A Landau-level droplet of eight spin-polarized fermions at L = 50 with V₁, V₃ and V₅ repulsion: bounds from smaller clusters

Eight spin-polarized fermions in the plane are restricted to one Landau level, with orbitals of angular momentum 0, 1, 2, … and total angular momentum L = 50, which leaves 638 states. A pair of relative angular momentum m (odd) has the energy V_m = 1 at m = 1, 0.5 at m = 3, 0.25 at m = 5 and 0 beyond. Bound the least interaction energy E.

Bounds are rounded outwards (lower ones down, upper ones up), the certificate's constant down, and the first term of each S(x) up. Gaps come from the printed numbers.

The energy is Σ V_m n_m, where n_m ≥ 0 is the mean number of pairs with that m, so conditions on the n_m bound it from below. The m of the 28 pairs sum to 8/2 times the part of L that isn't in the centre of mass, so Σ m n_m ≤ 8·50/2 = 200, a mean m ≤ 50/7. That allows n₇ = 28, so it gives only E ≥ 0.

The guiding-centre structure factor at wave number √x is a mean square. Averaged over directions, that says S(x) = 4 exp(x/2) + Σ n_m L_m(x) ≥ 0, with Laguerre's L_m. With the first term rounded up, that optimum has S(0.5) ≈ 5.14 + 28·(−0.518) ≈ −9.4. Imposing it at 19 points up to x = 5 gives 6.63, at n₁ ≈ 4.39, n₃ ≈ 4.48, n₇ ≈ 13.10 and n₁₅ ≈ 6.03 (rounded afterwards). The rounded certificate is V_m ≥ 0.7243 − 0.0485 m + 0.71 L_m(0.5) + 0.0104 L_m(4) for m = 1, 3, …, 49, so E ≥ 28·0.7243 − 0.0485·200 − 0.71·5.14 − 0.0104·29.56 ≥ 6.62. The unrounded certificate, which isn't printed, proves the stronger 6.63.

Clusters give another bound. Let e_k(M) be the least energy of k particles with angular momentum M. Any k of the eight have the same energy per pair as the whole, and a mean internal M ≤ 50(k − 1)/7, so the lower convex hull of e_k over all M ≤ 50 bounds that energy. Only M near the mean are listed, but the hull also takes in the others, bounded by diagonalization or by the hull for k − 1.
k = 3, mean M ≤ 100/7: for M = 10 to 19, e₃ ≥ 0.9606, 0.812, 0.4657, 0.4657, 0.4657, 0.1751, 0.1751, 0.1751, 0.0368, 0.0368. The hull rests on M = 12 and 15, so E ≥ (28/3)·[(5/21)·0.4657 + (16/21)·0.1751] ≥ 2.28.
k = 4, mean M ≤ 150/7: for M = 17 to 26, e₄ ≥ 1.6733, 1.3793, 1.3793, 1.2981, 1.1663, 0.8864, 0.8864, 0.8183, 0.8183, 0.5164. The hull rests on M = 18 and 22, so E ≥ (28/6)·[(1/7)·1.3793 + (6/7)·0.8864] ≥ 4.46.
k = 5, mean M ≤ 200/7: for M = 24 to 33, e₅ ≥ 2.8697, 2.5892, 2.5892, 2.4544, 2.2826, 2.1732, 1.9349, 1.9266, 1.8812, 1.7071. The hull rests on M = 25 and 30, so E ≥ (28/10)·[(2/7)·2.5892 + (5/7)·1.9349] ≥ 5.94.

From above, the best single configuration, in the orbitals 1, 4, 5, 6, 7, 8, 9, 10, has n₁, n₃, …, n₁₅ ≈ 5.51, 4.06, 3.70, 3.64, 3.03, 2.67, 2.49, 1.65 and, from all its unrounded n_m, E ≤ 8.47. Diagonalization gives 4.60, 4.52, 4.08, 4.24, 3.18, 2.41, 1.88, 1.38 and E ≤ 7.89.
bound | largest matrix | E ≥ | gap/7.89 | time
pairs | 1 | 0.00 | 100% | –
pairs and S(x) | 1 | 6.63 | 16% | 40 ms
k = 3 | 30 | 2.28 | 71% | 10 ms
k = 4 | 150 | 4.46 | 43% | 40 ms
k = 5 | 1014 | 5.94 | 25% | 1 s

For L = 47 to 52, the best of these methods, rerun at each L (reaching k = 7, 5, 5, 5, 5 and 5, with clusters capped at 1,600 states), put E in [7.99, 8.57], [7.01, 8.28], [6.82, 8.07], [6.63, 7.89], [6.43, 7.81], [6.24, 7.54].